The Ising ferromagnet in a field on the stacked dice lattice, from its Lee–Yang zeros

The infinite stacked dice lattice has sites A, B and C in each cell (r₁,r₂,r₃). The bonds are A–A(0,0,1), A–B, A–B(−1,0,0), A–B(0,−1,0), B–B(0,0,1), B–C, B–C(−1,0,0), B–C(0,−1,0), C–C(0,0,1) and their translates, where a bare letter means cell 0. Relative to all spins up, each bond of unlike spins has weight u = e^(−2βJ) = 4/5, and each down spin z = e^(−2βh) = 1/4. Bound p = lim (ln Z)/N per site.

Bounds, including that on the zeros' angle, are rounded outwards (lower ones down, upper ones up). Gaps come from the printed numbers.

By Lee and Yang all zeros lie at z = e^(iθ), so p is the mean of g(x) = ½ ln(9/16 + (1/4)x) over x = 2 − 2cos θ in [0, 4], and g's derivatives alternate in sign. The cluster expansion p = Σ bₖzᵏ gives cₖ = ⟨cos kθ⟩ = −k bₖ, and then ⟨x⟩ = 2 − 2c₁, ⟨x²⟩ = 6 − 8c₁ + 2c₂, and so on.

A cell has two sites of coordination 5 and one site of coordination 8, nine bonds, no triangles and nine four-rings. Expanding the density of down spins on Weitz's tree of self-avoiding walks gives, per cell of three sites:
3b₁ = 2u⁵ + u⁸, so c₁ ≈ −0.2744
3b₂ = 2u⁸ − 3u¹⁰ + 6u¹¹ − 6u¹³ + u¹⁴ − (3/2)u¹⁶, so c₂ ≈ −0.1338
3b₃ = 2u¹¹ − 8u¹³ + 27u¹⁴ + (20/3)u¹⁵ − 60u¹⁶ + 18u¹⁷ + 33u¹⁸ − 42u¹⁹ + u²⁰ + 24u²¹ − 4u²² + (10/3)u²⁴, so c₃ ≈ −0.07881
3b₄ = 2u¹⁴ − 15u¹⁶ + 98u¹⁷ + 39u¹⁸ − 360u¹⁹ + (253/2)u²⁰ + 432u²¹ − 555u²² − 126u²³ + 648u²⁴ − 180u²⁵ − 245u²⁶ + 234u²⁷ − (15/2)u²⁸ − 98u²⁹ + 15u³⁰ − (35/4)u³², so c₄ ≈ −0.05571
3b₅ = 2u¹⁷ − 24u¹⁹ + 309u²⁰ + 192u²¹ − 1644u²² + 594u²³ + 3249u²⁴ − (23148/5)u²⁵ − 2183u²⁶ + 8856u²⁷ − 2472u²⁸ − 6946u²⁹ + 6417u³⁰ + 1458u³¹ − 5241u³² + 1296u³³ + 1554u³⁴ − 1200u³⁵ + 42u³⁶ + 402u³⁷ − 56u³⁸ + (126/5)u⁴⁰, so c₅ ≈ −0.02300
The next cₖ are about −0.000981, 0.0133.

For k = 0, 1, …, the moments mₖ = ⟨xᵏ⟩ begin 1, then about 2.54875, 7.92739, 26.7832, 94.3861, 341.147. The means of (4 − x)xᵏ begin about 1.45125, 2.26763, 4.92640, 12.7465, 36.3971. These means, and the rules and series below, use the unrounded cₖ.

A Gauss, Radau or Lobatto rule replaces the spectrum by a few weighted nodes with the same moments up to order K, fixing none, one or both ends of x's range as nodes. The others are the roots of a polynomial that is orthogonal under the weight which vanishes at those ends. The rule integrates a Hermite interpolant of g, whose remainder has one sign, so rules with a node at 0 give lower bounds and the others upper bounds.
K = 1: Lobatto gives 0.3628 g(0) + 0.6372 g(4) ≈ −0.1044 + 0.1422, so p ≥ 0.037.
   Gauss gives g(2.549), so p ≤ 0.092.
K = 2: Radau gives 0.180543 g(0) + 0.81946 g(3.1103) ≈ −0.051939 + 0.119938, so p ≥ 0.0679.
   Radau gives 0.59539 g(1.5625) + 0.40461 g(4) ≈ −0.0143 + 0.0903, so p ≤ 0.0760.
K = 3: Lobatto gives 0.10186 g(0) + 0.571156 g(2.17249) + 0.32698 g(4) ≈ −0.02930 + 0.02867 + 0.07296, so p ≥ 0.0723.
   Gauss, from the roots of x² − 4.59616x + 3.78709, gives 0.397459 g(1.07575) + 0.60254 g(3.5204) ≈ −0.03669 + 0.11040, so p ≤ 0.0738.
K = 4: Radau, from the roots of x² − 5.211352x + 5.700529, gives 0.060601 g(0) + 0.42131 g(1.5621) + 0.5180847 g(3.649236) ≈ −0.017434 − 0.010135 + 0.100645, so p ≥ 0.07307.
   Radau, from the roots of x² − 3.65027x + 2.30910, gives 0.28693 g(0.81419) + 0.461496 g(2.83608) + 0.251575 g(4) ≈ −0.038235 + 0.055429 + 0.056137, so p ≤ 0.07334.

Gaps are relative to the last row's midpoint, p ≈ 0.0732.
K | p ≥ | p ≤ | gap/p
5 | 0.073212 | 0.073262 | 0.068%
6 | 0.0732388 | 0.0732486 | 0.013%
7 | 0.0732440 | 0.0732460 | 0.0027%
These rules and 7 exact moments took 2 s. The cluster expansion begins with about 0.06859 + 0.004182 + 0.0004105 + 5.441×10⁻⁵ ≈ 0.07324. Over a range of z, K = 7 gives:
z | p ≥ | p ≤
1/10 | 0.028134 | 0.028135
1/4 | 0.073244 | 0.073246
1/2 | 0.15793 | 0.15827
3/4 | 0.2547 | 0.2599
9/10 | 0.312 | 0.330

The magnetization is M = ⟨(15/16)/(9/16 + (1/4)x)⟩. That function's derivatives have the opposite signs, so the K = 7 rules swap sides and give 0.843133 ≤ M ≤ 0.843164. The lowest node of the upper rule for p, x = 0.487, proves that zeros come within 0.713 radians of z = 1.